A one-dimensional cluster ABC with contact forces

The real line holds one particle A of mass 1, one particle B of mass 2 and a fixed centre C. H = Σpᵢ²/2mᵢ + Σgᵢⱼδ(xᵢ − xⱼ) over three pairs (ħ = 1), where g(AB) = −1, g(AC) = −2 and g(BC) = −4. Is ABC stable, and where is the bottom E of its spectrum?

Decimal bounds, including those on the margin of stability, are rounded outwards (lower ones down, upper ones up). Percentages come from the printed bounds.

A pair of reduced mass μ has the cusp exp(−κ|x|), with κ = −μg: κ(AB) = 1 × 2/3 = 2/3, κ(AC) = 2 × 1 = 2 and κ(BC) = 4 × 2 = 8. So AB is bound at −½ × 2/3 × 1 = −1/3, AC is bound at −½ × 2 × 2 = −2 and BC is bound at −½ × 8 × 4 = −16.

Share each particle's kinetic energy equally among its attractive pairs (two for A, two for B), which then have reduced masses μ(AB) = 4/3, μ(AC) = 2 and μ(BC) = 4. That gives E ≥ −Σμg²/2 = −110/3 ≥ −36.6667.

Barta: E is at least the least Hψ/ψ of any positive ψ. The product ψ of the three cusps cancels every δ, and decays in each gap at the rate a = Σκ of the pairs spanning it. With vᵢ = −∂ᵢ ln ψ/mᵢ, the three orderings up to reflection have
ordering | a | v | Hψ/ψ = −Σ½mv² | probability
ABC | 8/3, 10 | −8/3, −11/3, 0 | −32/9 − 121/9 = −17 | 13/32
ACB | 8/3, 26/3 | −8/3, 0, 13/3 | −32/9 − 169/9 = −67/3 | 15/32
BAC | 26/3, 10 | −13/3, −4/3, 0 | −169/9 − 8/9 = −59/3 | 1/8
The least value, in ACB, proves E ≥ −67/3 ≥ −22.3334. The probabilities go as 1/Πa, and averaging gives E ≤ −119/6 ≤ −19.8333.

The v need not be a gradient. Squaring ∂ᵢ + mᵢvᵢ proves E ≥ −max Σ½mv² whenever the separation speeds of two neighbours, before and after their exchange, add up to at least −2g: 2 for AB, 4 for AC and 8 for BC. The centre C keeps v = 0. The optimum rounds to this, with v reversed and negated in mirror images.
ordering | v | Σ½mv²
ABC | −2.98, −3.93, 0 | 19.8851
ACB | −2.6, 0, 4.07 | 19.9449
BAC | −4.35, −1.4, 0 | 19.9025
In ACB, for instance, AC has 2.6 + 1.4 = 4 with CAB and CB has 4.07 + 3.93 = 8 with ABC. Hence E ≥ −19.9449.

For an upper bound, let the rate in a gap depend freely on the two groups that it separates: a = 2.7 for A–BC, 8.4 for B–AC and 10.3 for C–AB.
ordering | probability | v | Σ½mv² | contacts Σga
ABC | 0.3925 | −2.7, −3.8, 0 | 18.09 | −2.7 − 41.2 = −43.9
ACB | 0.4813 | −2.7, 0, 4.2 | 21.29 | −5.4 − 33.6 = −39
BAC | 0.1262 | −4.2, −1.9, 0 | 19.45 | −8.4 − 20.6 = −29
The unrounded entries give E ≤ −19.8649, and sums of 3, 8 and 24 such functions give −19.8751, −19.8875 and −19.8895 (0.60 s).

Against E ≤ −19.8895, relative gaps are 84% for shared kinetic energy, 12% for Barta and 0.14% for the unrounded v, whose bound is −19.9172 (10 ms). Uncertified, the optimum's multipliers (and the trial state) give probability 0.498 (0.489) to ACB, 0.374 (0.385) to ABC and 0.128 (0.126) to BAC, while ⟨δ⟩ is 2.23 (2.18) for AB, 2.59 (2.59) for AC and 8.11 (8.10) for BC.

Thresholds are −16 for A + BC, −2 for B + AC and −1/3 for C + AB. So ABC is stable, by at least 3.8895 and at most 3.9172, against A + BC.